A Delsarte–Yudin test of a Reed–Solomon code of length 7 and dimension 2 over GF(7) as a ground state of 1/r⁴ on S⁴¹

N = 49 classical particles lie on the unit sphere in ℝ⁴², and r is the chord between two. The energy E sums 1/r⁴ over all 1176 pairs, and E₀ is its minimum. The candidate is the values of all polynomials of degree below 2 over GF(7) at 7 fixed points, with each symbol replaced by a vertex of a regular simplex in ℝ⁶ centred at 0 and the whole vector normalized.

Bounds are rounded outwards (lower ones down, upper ones up). Unlike other decimals, differences from a bound (also as percentages) use its printed value.

Words that differ in w places have the inner product 1 − (1/6)w. Any 2 symbols determine a word, so inclusion–exclusion counts its partners as 42 at w = 6, 6 at w = 7.

With t = x·y = 1 − r²/2, a pair has f(t) = 1/(2 − 2t)². The zonal polynomials of S⁴¹ are P₁ = t, P₂ = (42t² − 1)/41, P₃ = (44t³ − 3t)/41, … Decimals are calculated from unrounded values, and then rounded.
t | partners n | f | P₂ | P₃
−1/6 | 6 | 9/49 | 1/246 | 8/1107
0 | 42 | 1/4 | −1/41 | 0
So E/N = ½ Σ n f = 1137/196. The candidate's structure factors S_k = 1 + Σ n P_k are S₁ = 0, S₂ = 0, S₃ = 385/369, so it's a 2-design. Any configuration's S_k are sums of squares, and for h = Σ c_k P_k,
2E/N = 49c₀ − h(1) + Σ n (f − h) + Σ_(k≥1) c_k S_k.
A bound needs h ≤ f and c₁, c₂, … ≥ 0.

Interpolating f at its own −1/6, −1/6, 0, 0 gives Newton coefficients 9/49, 108/343, 171/343, 234/343, and h = 2567/9604 + (2062/3773) P₁ + (3403/4802) P₂ + (4797/7546) P₃. It proves E₀/N ≥ 5.4693, and misses the candidate by (c₃S₃)/2 ≈ 0.332.

In an ideal 2-design, the 48 partners would have Σt = −1, Σt² = 1/6. Radau quadrature puts them at −1 and the root of 282t + 5, that is at −1, −0.0177, with weights 0.15, 47.85. Let h touch f nearby. The divided differences of f at −1, −1/50, −1/50 are
order 0: 1/16, 625/2601, 625/2601
order 1: 3775/20808, 62500/132651
order 2: 156875/530604
Newton's products expand as
t + 1 = 1 + P₁
(t + 1)(t + 1/50) = 23/525 + (51/50) P₁ + (41/42) P₂
So h = 0.256873 + (1675/3468) P₁ + 0.288614 P₂. The slack f − h = (625/530604)(t + 1)(t + 1/50)²(353 − 251t)/(1 − t)² is nonnegative on [−1, 1). Hence E₀/N ≥ (49c₀ − h(1))/2 ≈ (49 × 0.256873 − 14267/13872)/2, and
5.7791 ≤ E₀/N ≤ 5.8011.

These bounds differ by 0.0220, which is 3.2% of the 0.685 saved over random positions. Of the slack, 84.0% comes from t = −1/6 and 16.0% from t = 0. The candidate is not a ground state: numerical descent reaches a verified E/N ≤ 5.7967, which is below the candidate's E/N by 0.00432, or 20% of the gap. So 5.7791 ≤ E₀/N ≤ 5.7967.

Lower degrees give 5.757 (degree 1, contacts at −0.021).